Weighted clusters for the mixed-field Ising antiferromagnet on the octahedral lattice, g = 8, h = 2

Spins 1/2 with Pauli matrices X, Y, Z sit on the infinite octahedral lattice (corner-sharing octahedra, as the anions of a cubic perovskite). Its 3D cell has three sites (A1 to A3), and A2(−1,0,0) is A2 shifted by (−1,0,0) cells. Each cell's twelve bonds are equivalent, with J = 1: A1–A2, A1–A2(−1,0,0), A1–A2(0,0,1), A1–A2(−1,0,1), A1–A3, A1–A3(−1,0,0), A1–A3(0,1,0), A1–A3(−1,1,0), A2–A3, A2–A3(0,1,0), A2–A3(0,0,−1), A2–A3(0,1,−1).
H = Σ J ZᵢZⱼ − h Σ Xᵢ − g Σ Zᵢ counts each bond once, with g = 8 and h = 2. Bound the ground-state energy per site, e.

Bounds are rounded outwards (lower ones down, upper ones up). Gaps and percentages come from the printed numbers.

Let z be the mean of ⟨ZZ⟩ over the bonds, x that of ⟨X⟩ over the sites and m that of ⟨Z⟩ over the sites. Then e = 4z − 2x − 8m. A site's X term anticommutes with its half of its bonds plus its Z term, of norm 12. Their squares add, so e ≥ −√(2² + 12²) ≥ −12.1656.

Any state bounds e from above. These repeat a unit along the given cell vectors, perhaps with commuting or disjoint gates on top, so that interval arithmetic can evaluate them on the infinite lattice.
optimized unit | repeated by | e ≤
three unentangled spins | (1,0,0) (0,1,0) (0,0,1) | −5.0753
three spins with 12 commuting gates exp(−iθSᶻSᶻ), one a bond, in local axes | (1,0,0) (0,1,0) (0,0,1) | −5.1315
one 12-site cluster | (1,1,0) (1,0,−2) (1,−1,0) | −5.1094
one 12-site cluster joined by three 4-site gates | (1,1,0) (1,0,−2) (1,−1,0) | −5.1284

For Anderson's cluster bound, spread one cell's total couplings, 12 for z, −6 for x and −24 for m, over the matching terms in a cluster, to make an operator W. Averaged over its symmetry copies, ⟨W⟩ = 3e in the ground state, so e ≥ λ/3 for its lowest eigenvalue λ. The weights can be tuned, and other terms added with weights that cancel over equivalent places, since neither changes that average. These are six of 48 clusters tried with tuned weights, each the best trade-off of bound and simplicity in its size range, except IV, picked as a weaker contrast:
I, A1 with four of its eight neighbours: A1, A2(−1,0,0), A3(−1,0,0), A3(−1,1,0), A2(−1,0,1)
II, a square with two of its 18 neighbours: A1, A2, A1(1,0,0), A2(0,0,1), A3, A3(0,1,0)
III, A1 with its eight neighbours: A1, A2, A3, A2(−1,0,0), A2(0,0,1), A3(−1,0,0), A3(0,1,0), A2(−1,0,1), A3(−1,1,0)
IV, a bond with six of its twelve neighbours and two further sites: A1, A2, A3, A3(0,1,0), A1(1,0,0), A2(0,0,1), A1(0,0,−1), A2(−1,0,0), A1(1,0,1), A2(1,0,1)
V, A1 with its eight neighbours and two further sites: A1, A2, A3, A2(−1,0,0), A2(0,0,1), A3(−1,0,0), A3(0,1,0), A2(−1,0,1), A3(−1,1,0), A1(1,0,0), A1(−1,0,0)
VI, A1 with its eight neighbours and four further sites: A1, A2, A3, A2(−1,0,0), A2(0,0,1), A3(−1,0,0), A3(0,1,0), A2(−1,0,1), A3(−1,1,0), A1(0,1,0), A1(0,−1,0), A1(0,0,1), A1(0,0,−1)

The table has certified lower bounds on e, with the number of free weights in brackets. The gap is from a row's best bound to the best trial state's energy, relative to that energy's magnitude, 5.1315.
cluster | sites | bonds | equal weights | tuned weights | added pair terms | added three-site terms | gap | seconds
I | 5 | 8 | −5.3673 | −5.2127 (3) | −5.1994 (7) | −5.1992 (21) | 1.3% | <0.1
II | 6 | 12 | −5.1992 | none free | none free | none free | 1.3% | <0.1
III | 9 | 16 | −6.5436 | −5.1665 (3) | −5.1638 (7) | −5.1634 (21) | 0.62% | 0.6
IV | 10 | 18 | −5.6967 | −5.1850 (8) | −5.1764 (29) | −5.1761 (93) | 0.87% | 12
V | 11 | 24 | −5.7752 | −5.1624 (6) | −5.1512 (19) | −5.1509 (67) | 0.38% | 14
VI | 13 | 24 | −5.9064 | −5.1630 (6) | −5.1560 (24) | not run | 0.48% | 9
On V, tuned weights close 95% of the gap from −5.7752, added pair terms 1.7% and added three-site terms 0.047%. The 9 sites of III beat the 10 of IV by 0.0127.

Number the sites of III from 1 to 9. Each row's terms share its weight evenly.
for | terms | equal weight | mean in a ground state of that W | tuned weight
z | 1–2, 1–3, 1–4, 1–5, 1–6, 1–7, 1–8, 1–9 | 6 | −0.922 | 10.3
z | 2–3, 2–7, 3–5, 4–6, 4–9, 5–7, 6–8, 8–9 | 6 | 0.893 | 1.7
x | 1 | −2/3 | 0.225 | −4.3
x | 2, 3, 4, 5, 6, 7, 8, 9 | −16/3 | 0.323 | −1.7
m | 1 | −8/3 | −0.974 | −12
m | 2, 3, 4, 5, 6, 7, 8, 9 | −64/3 | 0.946 | −12
Equal weights let m be −0.974 on site 1 but 0.946 on the equivalent site 2. Tuning gives these two terms the weights −12 and −1.5, and both means become 0.671 in a mixture of the tuned W's lowest states. With these rounded weights, interval Cholesky factorization proves W ≥ −15.4996, so e ≥ −5.1666. The table's −5.1665 comes from a separate certificate, with the weights tuned to seven decimals.

That optimum still tells apart operators that the lattice makes equivalent. Added terms equalize the set below, the best of up to four tried, using one of the four further free weights.
added terms | mean beforehand | weight
Y₁Y₂, Y₁Y₃, Y₁Y₄, Y₁Y₅, Y₁Y₆, Y₁Y₇, Y₁Y₈, Y₁Y₉ | 0.080 | −0.7
Y₂Y₃, Y₂Y₇, Y₄Y₆, Y₄Y₉, Y₃Y₅, Y₅Y₇, Y₆Y₈, Y₈Y₉ | 0.099 | 0.7
The six earlier weights are now 9.5, 2.5, −4.4, −1.6, −11.5, −12.5. With this rounding, W ≥ −15.4937, so e ≥ −5.1646, a gain of 0.002. The table's −5.1638 comes from a separate certificate, with all seven free weights tuned to seven decimals.

The best lower bound is the table's entry for V with added three-site terms, whose certificate isn't printed. So −5.1509 ≤ e ≤ −5.1315, which is 0.0562 to 0.0756 below the unentangled state's −5.0753. Diagonalizing 12 sites with periods (1,1,1) (1,1,−1) (1,−1,1) gives an uncertified −5.1412.
uncertified mean | optimum of cluster V | best trial state | difference × coefficient in e
z | 0.4261 | 0.4693 | 0.1728
x | 0.6859 | 0.6912 | −0.0106
m | 0.6855 | 0.7033 | −0.1424
The last column adds up to 0.0198, which differs from cluster V's gap of 0.0194 owing to rounding.

Retuning cluster V, without added terms, at other values of h gives these bounds, beside its uncertified means:
h | e ≥ | z | x | m
0.5 | −4.2395 | 0.50 | 0.52 | 0.75
1 | −4.5195 | 0.47 | 0.59 | 0.73
1.5 | −4.8294 | 0.44 | 0.64 | 0.70
2.5 | −5.5137 | 0.37 | 0.72 | 0.65
3 | −5.8799 | 0.34 | 0.75 | 0.63
4 | −6.6477 | 0.29 | 0.79 | 0.58
Used as a trial state at another h, the original ground state has energy e + (−x)(h − 2), which can't be below that row's bound. Since e ≤ −5.1315, h = 3 gives x ≤ (−5.8799 + 5.1315)/(−1) ≤ 0.749 and h = 1 gives x ≥ (−4.5195 + 5.1315)/1 ≥ 0.612.